Casimir bounds for V₁₀ as a 10-site fragment of the simple cubic lattice

Sites 1, 2, 3, 4, 6, 8, 9, 10 are V³⁺ (s = 1); sites 5, 7 are V⁴⁺ (s = 1/2). H = Σ J Sᵢ·Sⱼ over 12 bonds (model values, cm⁻¹):
J = 120 on 5–7
J = 40 on 5–10, 6–7, 7–8
J = 30 on 1–2, 1–6, 2–3, 2–4, 3–8, 4–9
J = 20 on 2–7, 7–9
Bound E₀, the lowest of its 26,244 energies, by splitting H into solvable pieces.

Bounds are rounded outwards (lower ones down, upper ones up). Gaps, the slack and its shares come from the printed numbers.

If H is a sum of pieces, E₀ is at least the sum of their lowest eigenvalues. S(A) sums the spins on the sites A, so S(A)² = Σ s(s+1) + 2Σ Sᵢ·Sⱼ. Two such spins of sizes a and b, coupled to c (written a ⊗ b → c), have S(A)·S(B) = [c(c+1) − a(a+1) − b(b+1)]/2. Images are under (1 3)(6 8).

Minimizing each bond, E₀ ≥ −6×30×1×(1 + 1) − 2×20×(1/2)×(1 + 1) − 120×(1/2)×(1/2 + 1) − 3×40×(1/2)×(1 + 1) = −610. That would need S₂·S(1,3,4,7) = −3×2 − 1 = −7, below its minimum −4.5.

A star is a site with some of its neighbours. A linear program shares the couplings among stars:
  10 S₇·S(2,5,6,9) ≥ −10×(1/2)×(7/2 + 1) = −22.5; likewise S₇·S(2,5,8,9)
  30 S₁·S(2,6) ≥ −30×1×(2 + 1) = −90; likewise S₃·S(2,8)
  30 S₄·S(2,9) ≥ −30×1×(2 + 1) = −90
  40 S₅·S(7,10) ≥ −40×(1/2)×(3/2 + 1) = −50
  30 S₇·S(5,6) ≥ −30×(1/2)×(3/2 + 1) = −37.5; likewise S₇·S(5,8)
Pairs in several pieces get their full J: 2×10 = 20 on 2–7, 7–9; 40 + 2×30 + 2×10 = 120 on 5–7; 30 + 10 = 40 on 6–7 (and pairs equivalent by symmetry). So E₀ ≥ −2×22.5 − 2×90 − 90 − 50 − 2×37.5 = −440. Bicliques such as S(1,7)·S(2,6) gain nothing.

Any state's mean energy bounds E₀ from above. A collinear state with 2, 5, 6, 8, 9 down satisfies every bond and gives −7×30 − 3×20 − 2×10 = −290. In a coupled state Sᵢ acts as gᵢS(A) (projection theorem), with g = 1 at first. Joining A to B adds the energy K times the product S(A)·S(B), where K = Σ J gᵢgⱼ over the bonds between them:
  Align S(2,9) to 2: g = 1/2.
  Align S(7,10) to 3/2: g = 1/3 for s = 1/2 and 2/3 for s = 1.
  S₅ with S(7,10), 1/2 ⊗ 3/2 → 1: product (2 − 0.75 − 3.75)/2 = −1.25, K = 120×(1/3) + 40×(2/3) = 200/3, energy −250/3; g scales by (0.75 − 1.25)/2 = −1/4 and 5/4.
  S₃ with S(5,7,10), 1 ⊗ 1 → 2: product (6 − 2 − 2)/2 = 1, K = 0, energy 0; g scales by 1/2 and 1/2.
  S(2,9) with S₄, 2 ⊗ 1 → 1: product (2 − 6 − 2)/2 = −3, K = 2×30×(1/2) = 30, energy −90; g scales by (6 − 3)/2 = 3/2 and −1/2.
  S(3,5,7,10) with S₈, 2 ⊗ 1 → 1: product (2 − 6 − 2)/2 = −3, K = 30×(1/2) + 40×(5/24) = 70/3, energy −70; g scales by (6 − 3)/2 = 3/2 and −1/2.
  S(2,4,9) with S₆, 1 ⊗ 1 → 2: product (6 − 2 − 2)/2 = 1, K = 0, energy 0; g scales by 1/2 and 1/2.
  S₁ with S(2,4,6,9), 1 ⊗ 2 → 1: product (2 − 2 − 6)/2 = −3, K = 30×(3/8) + 30×(1/2) = 26.25, energy −78.75; g scales by (2 − 3)/2 = −1/2 and 3/2.
  S(1,2,4,6,9) with S(3,5,7,8,10), 1 ⊗ 1 → 0: product (0 − 2 − 2)/2 = −2, K = 30×(9/16)×(3/4) + 2×20×(5/16)×(9/16) + 40×(5/16)×(3/4) = 29.0625, energy −58.125.
So E₀ ≤ −250/3 − 90 − 70 − 78.75 − 58.125 = −9125/24, with S = 0.

method | certified E₀ | relative gap to −400.44
12 bonds | ≥ −610.00 | 52%
+ 44 stars | ≥ −440.00 | 9.9%
+ 3 bicliques | ≥ −440.00 | 9.9%
+ mixtures of S(A)², S(B)², S(A)·S(B) (0.8 s) | ≥ −440.00 | 9.9%
SDP, ⟨O†O⟩ ≥ 0 for O linear in the spins (31 moments, <0.1 s) | ≥ −645.96 | 61%
SDP, O quadratic (571 moments, 0.4 s) | ≥ −403.09 | 0.66%
collinear | ≤ −290.00 | 28%
coupled | ≤ −380.20 | 5.1%
diagonalization (blocks ≤ 1030, 0.9 s) | −400.45 to −400.44 | 0

Uncertified ⟨Sᵢ·Sⱼ⟩, averaged over images, in the ground state (coupled state in brackets): −1.232 (−0.984) on 1–2, −1.595 (−1.500) on 1–6, −1.175 (−1.500) on 2–4, −0.437 (−0.352) on 2–7, −1.661 (−1.500) on 4–9, −0.453 (−0.417) on 5–7, −0.773 (−0.833) on 5–10, −0.542 (−0.547) on 6–7, −0.421 (−0.352) on 7–9. The last split's slack, −400.44 + 440 = 39.56, divides among its pieces by how far their means in that state (from unrounded correlations) exceed their minima:
piece | mean | minimum | share with images
30 S₇·S(5,6) | −29.85 | −37.5 | 39%
30 S₁·S(2,6) | −84.8 | −90 | 26%
10 S₇·S(2,5,6,9) | −18.5 | −22.5 | 20%
30 S₄·S(2,9) | −85.1 | −90 | 12%
40 S₅·S(7,10) | −49.01 | −50 | 3%

Diagonalization finds S = 0 for the ground state. It puts other total spins, led by 1, above −394.01, so at least 6.43 cm⁻¹ higher.